Barta's bound for the XXZ model on a 10-site fragment of the simple cubic lattice

For 10 spins 1/2, H = Σ (SᵢˣSⱼˣ + SᵢʸSⱼʸ + 2 SᵢᶻSⱼᶻ) over 14 bonds: 1–4, 2–5, 3–4, 3–5, 3–7, 4–6, 4–8, 5–6, 5–9, 6–10, 7–8, 7–9, 8–10, 9–10. Bound the lowest energy E with total Sᶻ = 1, and the step from E to the lowest energy with Sᶻ = 2.

Bounds are rounded outwards (lower ones down, upper ones up) unless marked “about”, and the stars' minima are rounded down. Errors and the step's range come from the printed bounds.

Rotating the sublattice {4,5,7,10} by π about z (Marshall) makes every exchange element −1/2, so E ≥ min Hψ/ψ for any ψ > 0 on the 210 configurations with 4 spins down. If a counts antiparallel bonds, ψ = 1 has Hψ/ψ = 7 − 1.5a. As a is at most 14 and averages 14×2×4×6/(10×9) = 112/15, −14 ≤ E ≤ −4.200.

Take ψ = tᵃ with t = 1.47. Exchanging an antiparallel bond's spins adds −½t^(the change in a) to the diagonal energy. The worst configuration at each a:
a | configurations | down spins of the worst | Hψ/ψ
14 | 1 | {4,5,7,10} | −7 − ½(2t⁻³ + 6t⁻⁴ + 6t⁻⁵) ≥ −8.395
12 | 1 | {3,6,8,9} | −5 − ½(6t⁻³ + 6t⁻⁴) ≥ −6.587
11 | 2 | {2,4,7,10} | −4 − ½(t³ + 4t⁻² + 3t⁻³ + 2t⁻⁴ + t⁻⁵) ≥ −7.274
10 | 19 | {4,5,6,7} | −3 − ½(t⁴ + 4t⁻¹ + 2t⁻² + 2t⁻³ + t⁻⁴) ≥ −7.580
9 | 32 | {3,4,7,10} | −2 − ½(t⁵ + 1 + 2t⁻¹ + 3t⁻² + t⁻³ + t⁻⁴) ≥ −7.571
8 | 42 | {3,4,5,8} | −1 − ½(2t² + 3t + 1 + 2t⁻¹) ≥ −6.547
7 | 54 | {2,4,7,8} | −½(t⁴ + t³ + t² + t + 1 + 2t⁻¹) ≥ −6.919
6 | 34 | {3,4,5,6} | 1 − ½(2t⁴ + 2t³ + 2t) ≥ −8.317
5 | 24 | {3,4,7,8} | 2 − ½(t⁵ + 2t⁴ + t³ + t) ≥ −8.425
4 | 1 | {7,8,9,10} | 3 − ½(2t⁵ + 2t⁴) ≥ −8.534
So E ≥ −8.534. Raising t worsens the row a = 4, and lowering it a = 14. Numerically, those values of a hold 0.0091% and 79% of the true state's weight.

For comparison, a star of d bonds with Sᶻ = m has its lowest level at −Δ/4 − ½√((d+1)²/4 + (Δ² − 1)m²) if |m| ≤ (d − 1)/2, where Δ = 2 is the zz coupling. Its polarized states, at Δd/4, lie higher. H is the sum of the stars of 3 and 4 bonds around {4,5,7,10}, with the minima −0.5 − ½√(2² + 3×1²) and −0.5 − ½√(2.5² + 3×1.5²), so E ≥ −2×1.823 − 2×2.303 = −8.252.

The eigenvector certifies −7.85313 ≤ E ≤ −7.85312. Barta's and Rayleigh's bounds, each optimized, with parameters counted after symmetry and errors relative to that upper end:
  tᵃ (1 parameter): −8.408 (7.1%) and −7.378 (6.1%)
  a factor per bond and site (9 parameters): −7.966 (1.4%) and −7.796 (0.73%)
  + pairs at distance 2 (17 parameters): −7.897 (0.56%) and −7.826 (0.35%)
  + all pairs (18 parameters): −7.897 (0.56%) and −7.826 (0.35%)
Rayleigh's best t is about 1.941, and at its unrounded value Barta's bound is about −38.8.

With 3 spins down, such functions give [−5.303, −5.21]. So by them alone the step lies between −5.303 + 7.826 = 2.523 and −5.21 + 7.897 = 2.687. That sector's eigenvector certifies [−5.22088, −5.22087], and the two eigenvectors narrow the difference to [2.63224, 2.63226].